Completing the square for HeH₈⁹⁺ as a centred heptagonal pyramid

Nucleus 1 (charge 1) is at (0,0,0); nuclei 2–8 (charge 1) are at height z = 0, 0.8 from the z axis, at azimuths 0°, 360/7°, …, 2160/7°; nucleus 9 (charge 2) is at (0,0,0.48). They are held fixed. An electron in ℝ³, at distances r₁, …, r₉ from them, has H = −½Δ − 1/r₁ − … − 1/r₈ − 2/r₉ in atomic units. We bound its ground energy E from below by an inequality that holds point by point.

Bounds are rounded outwards (lower ones down, upper ones up), and the proved floor on W also leaves a small margin. Gaps, and the percentages of them closed, come from the printed numbers.

For any real vector field F, ‖∇ψ + Fψ‖² ≥ 0 shows that E is at least the infimum of W = V + ½div F − ½|F|², V being H's potential. With unit vectors uᵢ pointing away from the nuclei, div uᵢ = 2/rᵢ. So F = u₁ + u₂ + u₃ + u₄ + u₅ + u₆ + u₇ + u₈ + 2u₉ cancels V exactly, but reaches |F| = 10 far away and proves only E ≥ −50.

The point group C₇v makes the sites within {2–8} equivalent. The distances are
site | to 1 | to 2–8 | to 9
1 | – | 0.8 (×7) | 0.48
2 | 0.8 | 0.694 (×2), 1.25 (×2), 1.56 (×2) | 0.933
9 | 0.48 | 0.933 (×7) | –

Keep those cusps but let F = Σ fᵢuᵢ weaken with tᵢ = rᵢ/(rᵢ + 0.8). Then V + ½div F = Σ [(fᵢ − Zᵢ)/rᵢ + ½uᵢ·∇fᵢ], Zᵢ being the charges. Tuning the coefficients, and then searching among round ones nearby, gives
f₁ = 1 − 1.3t₁ + 1.3t₁² + 1.8t₁(t₂+t₃+t₄+t₅+t₆+t₇+t₈) + 3.7t₁t₉,
f₂ = 1 − 2.4t₂ − 5.1t₂² + 1.2t₂t₁ + 1.1t₂(t₃+t₈) + 1.3t₂(t₄+t₇) − 0.9t₂(t₅+t₆) + 0.4t₂t₉,
f₉ = 2 − 1.9t₉ − 4.8t₉² + 2.5t₉t₁ + 0.4t₉(t₂+t₃+t₄+t₅+t₆+t₇+t₈),
and the others by symmetry. Far away every t is 1, so Σ fᵢ = 17.3 + 7×(−1.9) + 0.6 = 4.6 and W = −10.58. At some nearer points, in floating point, with W from the two rounded columns before it:
point | all tᵢ | all fᵢ | V + ½div F | ½F² | W
centroid | 0.06 0.50 0.50 0.50 0.50 0.50 0.50 0.50 0.35 | 1.40 −0.62 −0.62 −0.62 −0.62 −0.62 −0.62 −0.62 1.30 | −11.158 | 0.018 | −11.176
midway 1–9 | 0.23 0.51 0.51 0.51 0.51 0.51 0.51 0.51 0.23 | 2.45 −0.59 −0.59 −0.59 −0.59 −0.59 −0.59 −0.59 1.77 | −11.330 | 0.122 | −11.452
midway 2–3 | 0.47 0.30 0.30 0.54 0.63 0.66 0.63 0.54 0.52 | 4.67 0.43 0.43 −0.72 −0.94 −0.78 −0.94 −0.72 1.08 | −8.878 | 2.804 | −11.682
midway 1–2 | 0.33 0.33 0.44 0.55 0.59 0.59 0.55 0.44 0.44 | 3.35 0.27 −0.23 −0.74 −0.79 −0.79 −0.74 −0.23 1.22 | −10.248 | 1.654 | −11.902
midway 2–9 | 0.37 0.37 0.46 0.56 0.60 0.60 0.56 0.46 0.37 | 3.58 0.15 −0.28 −0.74 −0.81 −0.81 −0.74 −0.28 1.52 | −10.030 | 1.938 | −11.968
At a nucleus W stays finite, but can depend on the direction of approach: −11.48 ± 0.55 at 1, −10.12 ± 1.20 at 2 and −10.81 ± 0.38 at 9. The lowest value that a search finds is −12.099, at the distances 0.59, 0.70, 0.70, 0.93, 1.2, 1.2, 1.2, 0.93, 0.35 from the nuclei. Points prove nothing between them, so interval arithmetic covers space, up to symmetry, with about 100000 boxes, and proves W ≥ −12.11 in all of them and beyond. Hence E ≥ −12.11.

W is concave in the coefficients, so tuning them is a convex problem. The proved floors below come from unrounded coefficients, tuned with a penalty on their size and a margin far away to spare boxes; the last column is the optimum without those, on sample points and uncertified. If ten million boxes give no proof, the penalty is raised, and the table counts only the last try. Gaps are measured from the top of −11.7972 ≤ E ≤ −11.7937, which 17 Sturmian shells give in 2.6 s.
terms in fᵢ | coefficients | E ≥ | gap/(−E) | boxes | time | optimum
tᵢ | 3 | −15.4 | 31% | 2000 | 0.3 s | −15.4
up to tᵢ² | 6 | −14.6 | 24% | 4000 | 0.4 s | −14.5
up to tᵢ⁴ | 12 | −12.77 | 8.3% | 50000 | 0.7 s | −12.74
up to tᵢ², tᵢtⱼ | 15 | −11.95 | 1.3% | 2000000 | 16 s | −11.92
up to tᵢ³, tᵢtⱼ | 18 | −11.891 | 0.83% | 5000000 | 43 s | −11.874
up to tᵢ⁴, tᵢtⱼ, tᵢ²tⱼ, tᵢtⱼ² | 39 | −11.836 | 0.36% | 3000000 | 31 s | −11.808

From the optimum −14.5, two more powers of tᵢ close 65% of the gap, and the products tᵢtⱼ instead close 95%. Leaving out one product and its symmetric partners lowers the optimum −11.92 to −12.05 for t₁t₉ (0.48 apart) and −12.03 for t₁t₂ (0.8 apart), but widens the fourth row's optimal gap by under a fifth for t₂t₃ (0.694 apart), t₂t₄ (1.25 apart), t₂t₅ (1.56 apart) or t₂t₉ (0.933 apart).